Temple and Schur bounds for Cu₄ as a centred triangle

All 4 sites are Cu²⁺ (s = 1/2). H = Σ J Sᵢ·Sⱼ over 6 bonds (model values, cm⁻¹):
J = 40 on 1–2, 1–4
J = 35 on 1–3
J = −20 on 2–3, 2–4, 3–4
Bound E(S), the lowest energy of total spin S, and find the ground state's spin.

Bounds are rounded outwards (lower ones down, upper ones up), and the squared elements w and the terms of Schur's sum are rounded up. Errors and differences come from the printed numbers.

With S(…) summing spins, H is H₀ = −20 S₂·S₄ − 20 S(2,4)·S₃ + 40 S₁·S(2,3,4) plus V = −5 S₁·S₃. If S(2,4) and S(2,3,4) have spins a and b, H₀ has Kambe's levels ε = −30 b(b+1) + 20 S(S+1) + 7.5. Also −5 S₁·S₃ ≥ −5×(1/2)×(1/2) = −1.25.

By Weyl, a sector's nth level is at least its nth ε − 1.25; ρ is this bound for n = 2. Its first Kambe state has ⟨H⟩ = η ≥ E, where each bond of V adds J × projection factors × the dot product of the groups it joins. V's squared elements w to other states follow from 6j symbols, and only nonzero ones are listed. Temple gives E ≥ η − Σw/(ρ − η) if η < ρ. The Schur complement gives E ≥ L if L < ρ and Σ w/(ε − 1.25 − L) ≤ η − L.

S = 1, 3 multiplets: (a, b) = (1, 3/2) at ε = −65, (0, 1/2) at 25, (1, 1/2) at 25.
  η = −65 − 5×(1/3)×(−5/4) = −755/12, between −62.91667 and −62.91666, and ρ = 23.75.
  To (1, 1/2) at 25: w = 5²×2/9 < 5.556
  Temple: E ≥ −62.91667 − 5.556/86.66666 ≥ −62.9808.
  Schur: L = −62.9808 works, as 5.556/86.7308 ≤ 0.06407 ≤ 0.06413.

S = 0, 2 multiplets: (a, b) = (0, 1/2) at ε = −15, (1, 1/2) at −15.
  η = −15 − 5×(−3/4) = −11.25. The lowest ε is degenerate, so Weyl's E ≥ −16.25 stands.

Diagonalization certifies −62.97952 ≤ E(1) ≤ −62.97951. Errors from that upper end, relative to η − E ≈ −62.91666 + 62.97951 = 0.06285, with Schur and Ritz keeping the lowest Kambe states exactly:
  Weyl: ≥ −66.25 (5204%)
  Temple: ≥ −62.9808 (2.1%)
  1 state: ≥ −62.9808 (2.1%), ≤ −62.91666 (100%)
With the true second level, about 23.75, in place of ρ, Temple's formula would give −62.91666 − 5.556/86.66666 ≈ −62.9808, an error of 2.1%.

For other spins Weyl gives E(2) ≥ 13.75 from (1, 3/2). So S = 1 is lowest, by between −16.25 + 62.97951 = 46.72951 and −11.25 + 62.97952 = 51.72952 cm⁻¹.